Band bottom of a hexagonal array of quantum dots with plane group p3m1

A particle in the infinite continuum has H = −∇²/(4π²) + V. The cell is spanned by two unit vectors 120° apart. With centres in fractional coordinates, V = −2 in discs of radius 0.14 centred at (0.4, 0.2), (0.8, 0.2) and (0.8, 0.6); and V = 0 elsewhere. Bound its least energy E₀.

Bounds are rounded outwards (lower ones down, upper ones up), and each term in a sum's upper bound is rounded up. Percentage widths come from the printed numbers.

The discs fill f = 3×π×0.14²/(√3/2) ≈ 0.213303 of the cell. So ⟨V⟩ ≈ −0.42661, its variance is σ² ≈ 0.6712, and −2 ≤ E₀ ≤ −0.426. Wave vectors are listed in the reciprocal basis, so exp(2πi G·r) is periodic for integers G = (h, j), and |G|² = (4/3)[h² + hj + j²]. The ground state is periodic, and every wave but the constant has kinetic energy t = |G|² ≥ 4/3. Temple's bound fails, since 4/3 − 2 doesn't exceed ⟨V⟩. Capping all those t at 4/3 lowers H to 4/3 + V minus 4/3 times the projector on the constant. So E is a lower bound if 4/3 + V − E is positive, with harmonic mean at least 4/3. At E = −1.158 that mean is 1/(0.213303/(4/3 − 0.842) + 0.786697/(4/3 + 1.158)) ≈ 1.3335.

The Fourier coefficients are V(G) = V f F S, where F = 2J₁(x)/x at x = 2π|G| × radius, and S is the mean of exp(−2πi G·r) over the centres. Let w sum |V(G)|² over a set of equivalent G, so that by Parseval the w total σ². Off the constant, H ≥ t − 2, so by the Schur complement any E below −2/3 with Σ w/(t − 2 − E) ≤ ⟨V⟩ − E is a lower bound. Try E = −1.001, with F and w calculated from unrounded values:

G | count | t | x | F | S | w | w/(t − 0.999) ≤
(1, 0) | 6 | 4/3 | 1.02 | 0.876 | −0.064 + 0.438i | 0.1644 | 0.4918
(1, 1) | 6 | 4 | 1.76 | 0.660 | −0.206 | 0.0202 | 0.0068
(2, 0) | 6 | 16/3 | 2.03 | 0.566 | −0.436 + 0.709i | 0.2420 | 0.0559
(2, 1) | 12 | 28/3 | 2.69 | 0.332 | 0.539 | 0.06982 | 0.0084
(3, 0) | 6 | 12 | 3.05 | 0.211 | −0.436 − 0.709i | 0.03364 | 0.0031
(2, 2) | 6 | 16 | 3.52 | 0.074 | 0.539 | 0.00172 | 0.0002
(3, 1) | 12 | 52/3 | 3.66 | 0.038 | −0.206 | 0.000133 | 0.0001
(4, 0) | 6 | 64/3 | 4.06 | −0.044 | −0.064 − 0.438i | 0.000417 | 0.0001

The remaining 0.139, or 21% of σ², has t ≥ 76/3 and adds at most 0.0058. The total, 0.5722, is under ⟨V⟩ − E ≥ 0.5743, so E₀ ≥ −1.001, which beats −1.158.

In real space, cut out a disc of radius 0.2 around each dot, with a free (Neumann) wall, which can only lower the energy. These don't overlap, and H ≥ 0 between them. At E = −1.059 the radial solution J₀(qr) has q ≈ 6.095, no node, and u′/u ≈ −2.870 at r = 0.14. The outer solution, with decay rate 6.466 and no slope at the wall, has the lower value −2.875 there. Joined, they make a positive u with Hu ≥ Eu, so E₀ ≥ −1.059, which is no better than −1.001.

Now keep all waves below t = Λ, and write [g] for a function's matrix in them. Schur's bound subtracts ([V²] − [V]²)/(Λ − 2 − E) from [V]. Capping the kinetic energy at Λ replaces [V] by [1/(Λ + V − E)]⁻¹ − Λ + E, since a positive g is at least [1/g]⁻¹. Either way, E is a lower bound if t plus that matrix has no eigenvalue below E.

waves | Λ | Ritz (upper) | Schur | capped | width/(⟨V⟩ − E₀) | time
1 | 4/3 | −0.42 | −1.38 | −1.16 | 340% | 4 ms
7 | 4 | −0.54 | −0.83 | −0.77 | 106% | 4 ms
19 | 28/3 | −0.616 | −0.675 | −0.667 | 23% | 4 ms
73 | 28 | −0.6415 | −0.6487 | −0.6485 | 3.2% | 20 ms
199 | 76 | −0.6435 | −0.6452 | −0.6451 | 0.74% | 0.1 s
595 | 676/3 | −0.64402 | −0.64431 | −0.64431 | 0.13% | 2.2 s

So −0.64431 ≤ E₀ ≤ −0.64402. The table's percentages take ⟨V⟩ − E₀ as 0.21741. From 73 waves on, the width falls about as Λ^−1.5. The Ritz state has kinetic energy 0.23, and 44% of its weight in the discs, which fill 21%.

Second-order perturbation theory has Σw/t ≈ 0.1233 + 0.0051 + 0.0454 + 0.0075 + 0.0028 + 0.0001 + 8×10⁻⁶ + 2×10⁻⁵, plus at most 0.0055. Its energy, in [−0.617, −0.610], is provably too high.

At other strengths:

V scaled by | ⟨V⟩ | capped, one wave | E₀ from 199 waves
−1 | 0.427 | 0.180 | [0.2838, 0.2845]
0.25 | −0.107 | −0.146 | [−0.1191, −0.1189]
1 | −0.427 | −1.158 | [−0.6451, −0.6435]
4 | −1.706 | −6.993 | [−4.646, −4.622]